The saturation field of a spin-½ Heisenberg strip with two sites, two triangles and one square per cell

Each cell n ∈ ℤ has spins aₙ and bₙ of length ½ (ħ = 1), and

H = H₀ − h Sᶻ_total, with H₀ = Σₙ [aₙ·bₙ + aₙ·bₙ₊₁ + aₙ·aₙ₊₂ + bₙ·bₙ₊₂ − 0.75 bₙ·aₙ₊₂].

Bracket h_sat, the least h at which the polarized state is a ground state.

Bounds are rounded outwards (lower ones down, upper ones up), sometimes with a tiny safety margin, but values after ≈ are rounded to the nearest.

The polarized state has ⟨H₀⟩ = 4 × 1/4 − 0.75 × 1/4 = 0.8125 per cell. A magnon (one spin lowered by a step) of momentum k costs an eigenvalue of h + T, where the Hermitian matrix T has

T_aa = −1.625 + cos 2k, T_bb = −1.625 + cos 2k, T_ab = 0.5 + 0.5 e^(ik) − 0.375 e^(−2ik).

With u = cos k, det(h + T) = h² + 4u²h − 5.25h + 4u⁴ + 1.5u³ − 9.75u² − 1.625u + 5.875. This is h(h − 1.25) at k = 0 and (h − 1)(h − 0.25) at k = π. Over all k, the largest root in h occurs at k ≈ 0.453π. Below it a magnon lowers the energy, so h_sat ≥ h₁ ≈ 3.692425.

For each spin let ν = ½ − Sᶻ and β = S⁺. Then, summing the quadratic form over sites, H = const + β†(h + T)β + V, with

V = Σₙ [ν(aₙ)ν(bₙ) + ν(aₙ)ν(bₙ₊₁) + ν(aₙ)ν(aₙ₊₂) + ν(bₙ)ν(bₙ₊₂) − 0.75 ν(bₙ)ν(aₙ₊₂)].

Magnons attract through ν(bₙ)ν(aₙ₊₂), so h₁ might not suffice.

From above, H is the sum of the translates of

K = (1/3) (a₁·b₁ + a₂·b₂ + a₃·b₃) + (1/2) (a₁·b₂ + a₂·b₃) + a₁·a₃ + b₁·b₃ − (3/4) b₁·a₃ − h[(1/3) (aᶻ₁ + aᶻ₂ + aᶻ₃ + bᶻ₁ + bᶻ₂ + bᶻ₃)],

whose polarized state lies below all its states with 1, 2, 3 and 4 magnons beyond h ≈ 4.50000, 3.825, 2.776 and 1.912 respectively (no larger number needs more than the highest of these), so h_sat ≤ 4.50001. Adding to K the best terms that cancel between translates gives 3.69243.

So 3.69242 ≤ h_sat ≤ 3.69243, which is within 0.00001 of h₁. The upper bound comes from K with the best terms added, by a separate certificate that is not printed.

With coupling g on bₙ·aₙ₊₂, the cluster a₁…b₄ confirms each h₁ as h_sat to 0.00001:

g | h₁ | reached at
−0.375 | 3.7022 | k ≈ 0.460π
−1.125 | 3.6866 | k ≈ 0.449π
−1.5 | 3.6828 | k ≈ 0.446π
−2.25 | 3.6781 | k ≈ 0.443π
−3 | 3.6753 | k ≈ 0.441π